Weighted clusters for the spin-1 bilinear-biquadratic model on the star lattice, J = (1, 1), b = 0.5

Spins 1 sit on the infinite star lattice (3.12²). Its 2D cell has six sites (A1 to A6), and A6(0,−1) is A6 shifted by (0,−1) cells. Each cell's nine bonds form two symmetry classes:
class 1, J₁ = 1: A1–A2, A1–A3, A2–A3, A4–A5, A4–A6, A5–A6 (making triangles)
class 2, J₂ = 1: A1–A6(0,−1), A2–A4, A3–A5(−1,0) (making dimers)
H = Σ J [Sᵢ·Sⱼ + b (Sᵢ·Sⱼ)²] counts each bond once, with b = 0.5 and ħ = 1. Bound the ground-state energy per site, e.

Bounds are rounded outwards (lower ones down, upper ones up). Unless stated otherwise, gaps and percentages come from the printed numbers.

Let c₁, c₂ be the means of ⟨S·S⟩ over each class and q₁, q₂ those of ⟨(S·S)²⟩ over each class. Then e = c₁ + 0.5 c₂ + 0.5 q₁ + 0.25 q₂. One bond has S·S = −2, −1, 1 at total spin 0, 1, 2, with levels 0, −0.5, 1.5. Term by term, e ≥ −(3/2) × 0.5 = −0.7500.

Any state bounds e from above. These repeat a unit along the given cell vectors, perhaps with commuting or disjoint gates on top, so that interval arithmetic can evaluate them on the infinite lattice.
optimized unit | repeated by | e ≤
24 unentangled spins | (2,0) (0,2) | 0.2711
two 9-site clusters | (1,1) (1,−2) | −0.2140
two 9-site clusters joined by four 3-site and one 2-site gate | (1,0) (1,−3) | −0.2467

For Anderson's cluster bound, spread one cell's total couplings, 6 for c₁, 3 for c₂, 3 for q₁ and 1.5 for q₂, over the matching terms in a cluster, to make an operator W. Averaged over its symmetry copies, ⟨W⟩ = 6e in the ground state, so e ≥ λ/6 for its lowest eigenvalue λ. The weights can be tuned, and other terms added with weights that cancel over equivalent places, since neither changes that average. These are six of 25 clusters tried with tuned weights, each the best trade-off of bound and simplicity in its size range, except IV, picked as a weaker contrast:
I, A1 with its three neighbours: A1, A6(0,−1), A2, A3
II, A1 with two of its three neighbours and two further sites: A1, A2, A3, A4, A5(−1,0)
III, a class-1 triangle with its three neighbours: A1, A2, A3, A4, A5(−1,0), A6(0,−1)
IV, a class-2 bond with its four neighbours: A1, A6(0,−1), A2, A3, A4(0,−1), A5(0,−1)
V, A1 with its three neighbours and four further sites: A1, A6(0,−1), A2, A3, A4(0,−1), A5(0,−1), A4, A5(−1,0)
VI, A1 with its three neighbours and six further sites: A1, A6(0,−1), A2, A3, A4, A5(−1,0), A5, A4(−1,0), A6, A6(−1,0)

The table has certified lower bounds on e, with the number of free weights in brackets. The gap is from a row's best bound to the best trial state's energy, relative to 1.2467, that state's depth below the infinite-temperature energy 1.
cluster | sites | bonds by class | equal weights | tuned weights | added pair terms | added four-site terms | gap | seconds
I | 4 | 3+1 | −0.4294 | −0.3527 (2) | none free | none free | 8.5% | <0.1
II | 5 | 3+2 | −0.3625 | −0.3232 (2) | −0.3180 (4) | −0.3151 (5) | 5.5% | 0.2
III | 6 | 3+3 | −0.2997 | none free | none free | none free | 4.3% | <0.1
IV | 6 | 6+1 | −0.4294 | −0.3427 (2) | none free | none free | 7.7% | 0.4
V | 8 | 6+3 | −0.3655 | −0.2929 (8) | −0.2887 (16) | −0.2876 (39) | 3.3% | 3
VI | 10 | 9+3 | −0.3686 | −0.2885 (10) | −0.2878 (28) | not run | 3.3% | 35
On V, tuned weights close 61% of the gap from −0.3655, added pair terms 3.5% and added four-site terms 0.93%. The 5 sites of II beat the 6 of IV by 0.0276.

Number the sites of VI from 1 to 10. Each row's terms share its weight evenly.
for | terms | equal weight | mean in a ground state of that W | tuned weight
c₁ | 1–3, 1–4 | 4/3 | −0.758 | 3.57
c₁ | 3–4 | 2/3 | −0.888 | 1.67
c₁ | 5–7, 6–8 | 4/3 | −0.923 | 0.4
c₁ | 5–9, 6–10 | 4/3 | −0.923 | 0.4
c₁ | 7–9, 8–10 | 4/3 | −1.000 | −0.04
c₂ | 1–2 | 1 | −0.993 | 0.92
c₂ | 3–5, 4–6 | 2 | −0.736 | 2.08
q₁ | 1–3, 1–4 | 2/3 | 1.271 | 1.81
q₁ | 3–4 | 1/3 | 1.189 | 0.82
q₁ | 5–7, 6–8 | 2/3 | 1.113 | 0.26
q₁ | 5–9, 6–10 | 2/3 | 1.113 | 0.26
q₁ | 7–9, 8–10 | 2/3 | 1.000 | −0.15
q₂ | 1–2 | 0.5 | 1.474 | 0.46
q₂ | 3–5, 4–6 | 1 | 1.520 | 1.04
Equal weights let c₁ be −1.000 on 7–9 but −0.758 on the equivalent 1–3. Tuning gives these two terms the weights −0.020 and 1.8, and both means become −0.924 in a mixture of the tuned W's lowest states. For total Sᶻ = 0, 1, 2, 3, 4, W's lowest levels are −1.7312, −1.7312, −1.7195, −1.7007, −1.5906, and no other sector goes below the least of them. With these rounded weights, interval Cholesky factorization proves W ≥ −1.7313, so e ≥ −0.2886. The table's −0.2885 comes from a separate certificate, with the weights tuned to seven decimals.

That optimum still tells apart operators that the lattice makes equivalent. Added terms equalize the sets (a) and (b) in turn, each the best of up to four tried, using two of the 18 further free weights.
set | added terms | mean just before its turn | weight
(a) | S·S on 2–5, 2–6 | −0.314 | −0.042
(a) | S·S on 5–6 | −0.174 | 0.042
(b) | (S·S)² on 2–5, 2–6 | 1.411 | −0.025
(b) | (S·S)² on 5–6 | 1.470 | 0.025
The 14 earlier weights are now 3.5, 1.789, 0.385, 0.385, −0.059, 0.894, 2.106, 1.697, 0.905, 0.274, 0.274, −0.15, 0.451, 1.049. With this rounding, W ≥ −1.7281, so e ≥ −0.2881, a gain of 0.0005. With unrounded weights, the two steps bring 69% and 31% of the gain. The table's −0.2878 comes from a separate certificate, with all 28 free weights tuned to seven decimals.

The best lower bound is the table's entry for V with added four-site terms, whose certificate isn't printed. So −0.2876 ≤ e ≤ −0.2467, which is 0.5178 to 0.5587 below the unentangled state's 0.2711. Diagonalizing 12 sites with periods (1,0) (1,−2) gives an uncertified −0.2923, which the lower bound rules out for the infinite lattice.
uncertified mean | optimum of cluster V | best trial state | difference × coefficient in e
c₁ | −0.9242 | −0.9579 | −0.0337
c₂ | −0.5852 | −0.3509 | 0.1172
q₁ | 1.1072 | 1.0610 | −0.0231
q₂ | 1.5025 | 1.4242 | −0.0196
The last column adds up to 0.0408, which differs from cluster V's gap of 0.0409 owing to rounding.

Retuning cluster V, without added terms, at other values of b gives these bounds, beside its uncertified means:
b | e ≥ | c₁ | c₂ | q₁ | q₂
−0.1 | −1.7739 | −0.63 | −1.64 | 1.70 | 3.08
0.1 | −1.1672 | −0.76 | −1.37 | 1.47 | 2.54
0.3 | −0.6913 | −0.89 | −0.87 | 1.21 | 1.79
0.7 | 0.0658 | −0.93 | −0.44 | 1.06 | 1.35
0.9 | 0.4051 | −0.92 | −0.35 | 1.04 | 1.26
1.3 | 1.0556 | −0.89 | −0.25 | 1.02 | 1.16
Used as a trial state at another b, the original ground state has energy e + (q₁ + 0.5 q₂)(b − 0.5), which can't be below that row's bound. Since e ≤ −0.2467, b = 0.9 gives q₁ + 0.5 q₂ ≥ (0.4051 + 0.2467)/0.4 ≥ 1.629 and b = 0.3 gives q₁ + 0.5 q₂ ≤ (−0.6913 + 0.2467)/(−0.2) ≤ 2.223.